The dipole moment μ_z of dichlorocarbene from density matrices under an energy cap

Dichlorocarbene, CCl₂, lies in the yz plane, with z pointing from C along the bisector of its two equal bonds. It has C–Cl = 1.74 Å and ∠ClCCl = 109°. Ĥ is the Coulomb Hamiltonian of 10 electrons (30 more are frozen) in 8 orbitals: 8a₁² 2b₁² 2a₂² 7b₂² 9a₁² of Hartree–Fock (RHF) in cc-pVDZ, and the 3 virtual combinations closest to the STO-3G space. Its rounded integrals define a finite-basis problem, not the continuum one. Energies are in mEh, with totals counted from E(RHF) = −956.763 Eh. The Fock levels are 8a₁ −580 (74% on Cl), 2b₁ −552 (85% on Cl), 2a₂ −485 (100% on Cl), 7b₂ −470 (100% on Cl), 9a₁ −406 (54% on C), 3b₁ 102 (85% on C), 10a₁ 284 (54% on C) and 8b₂ 343 (62% on C). Percentages are uncertified weights of orbitals on sets of like atoms and, below, of vectors in excitations i → a of the RHF determinant (only the largest are listed).

ψ is the lowest of 318 ¹A₁ states (in C₂v), and A is the dipole moment μ_z, Σqz over all charges q, about the centre of nuclear charge (in D). Operators are projected on these states. Enclose ⟨A⟩ in ψ by semidefinite programs over the 319 elements of the one- and two-electron density matrices, given the electron number N, the spin S and an upper bound U on the energy. Bounds are rounded outwards. Widths are taken from the printed bounds; other table entries, intermediate steps and diagnostics use unrounded values.

The one-electron matrix of A has the rounded eigenvalues −0.82, −0.67, −0.62, −0.54, 0.59, 2.78, 4.1, 5.15, and the frozen electrons add −4.42. Filling the unrounded ones from either end with 5 pairs gives A₋ = −8.6 ≤ A ≤ A₊ = 19.8. Shell by shell, RHF gives −4.419 (frozen electrons) + 2×1.041 (8a₁) + 2×0.005 (2b₁) − 2×0.623 (2a₂) − 2×0.485 (7b₂) + 2×2.696 (9a₁) ≈ 0.85. Every state has ⟨O†O⟩ ≥ 0 for O ~ aa (D), a†a† (Q) and a†a (G), and ⟨O†O + OO†⟩ ≥ 0 for aaa (T1) and a†aa (T2). For O ~ a†a that keep its spin and spatial symmetry, the eigenstate ψ also obeys 5 Brillouin equations ⟨[Ĥ, O]⟩ = 0 (B) and, being the lowest, stability, ⟨[O†, [Ĥ, O]]⟩ ≥ 0 (St). So ⟨A⟩ lies between the extremes of A over all density matrices that pass these tests and have ⟨Ĥ⟩ ≤ U; no gap is needed. With U = −26.36, from full CI, verified dual solutions give these intervals, whose widths are in units of 0.101, the distance from RHF's 0.848 to the uncertified true 0.949:
conditions | largest block | seconds | energy ≥ | ⟨A⟩ | width
D and occupations ≤ 2 | 13 | 0.44 | −4467 | [−8.6, 16.7] | 250
DQ | 13 | 0.58 | −101 | [−1.0, 5.2] | 61
DQG | 18 | 1.3 | −29.1 | [0.49, 1.47] | 9.7
DQG + B | 18 | 1.2 | −29.1 | [0.83, 1.15] | 3.2
DQG + T1 + T2 | 132 | 25 | −26.47 | [0.85, 1.05] | 2.0
DQG + T1 + T2 + B | 132 | 24 | −26.47 | [0.921, 0.981] | 0.59

B removes 67% of the DQG width. It cannot raise the energy bound, since the relaxed set is closed under orbital rotations. T1 and T2 take the distance from that bound to U from 2.74 to 0.11, for which a square-root law predicts a width of 0.98×√(0.11/2.74) ≈ 0.20; it is 0.2. Keeping occupations between 0 and 2, DQG + B gives [0.73, 1.20] without D, [0.77, 1.52] without Q and [0.5, 4.7] without G.

On states of this N and S, with the squares O†O sorted by O's spin, the DQG certificates read, with rounded multipliers, A − 0.49 ⪰ 0.0910(U − Ĥ) + squares, whose mean in ψ includes 62% from singlet G, 14% from singlet Q and 9.7% from triplet G; and 1.47 − A ⪰ 0.0905(U − Ĥ) + squares, whose mean in ψ includes 68% from singlet G, 11% from singlet Q and 10% from triplet G. DQG's extreme one-electron density matrices (uncertified) differ most in:
element | of A | at the minimum | in ψ | at the maximum
2b₁–3b₁ | 1.66 | 0.026 | 0.081 | 0.152
8a₁–10a₁ | 1.41 | −0.058 | −0.015 | 0.026
9a₁–10a₁ | 1.12 | −0.107 | −0.063 | −0.033
7b₂–8b₂ | 0.44 | −0.021 | −0.006 | 0.009
The minimum has |⟨[Ĥ, O]⟩| = 72 for the rotation of 2b₁ into 3b₁, and a violated doublet T2 condition, led by a†(8b₂) a(8b₂) a(9a₁). The maximum has |⟨[Ĥ, O]⟩| = 81 for the rotation of 2b₁ into 3b₁, and a violated doublet T2 condition, led by a†(10a₁) a(8b₂) a(9a₁).

Looser caps give these intervals, beside the extremes over genuine states under the same cap:
cap U | all ¹A₁ states (uncertified) | DQG | DQG + B | DQG + B + St
none | – | [−8.6, 19.8] | [−5.9, 19.4] | [−2.6, 13.2]
0 (RHF) | [−0.6, 2.5] | [−0.7, 2.6] | [0.4, 1.7] | [0.4, 1.7]
−25.3 (CISD) | [0.64, 1.25] | [0.4, 1.6] | [0.80, 1.18] | [0.80, 1.18]
−26.36 (full CI) | [0.918, 0.979] | [0.49, 1.47] | [0.83, 1.15] | [0.83, 1.15]

Under the RHF and CISD caps, DQG + B gives a narrower interval than perfect knowledge of which density matrices belong to states would. With no cap, B and St leave 56% of DQG's interval, and B alone 89%. The RHF value, 0.8477, is first excluded by DQG + T1 + T2, and DQG + T1 + T2 + B proves that correlation in this space raises ⟨A⟩ by 0.073 to 0.134 D. ⟨A⟩ is positive, as DQG is the first to prove.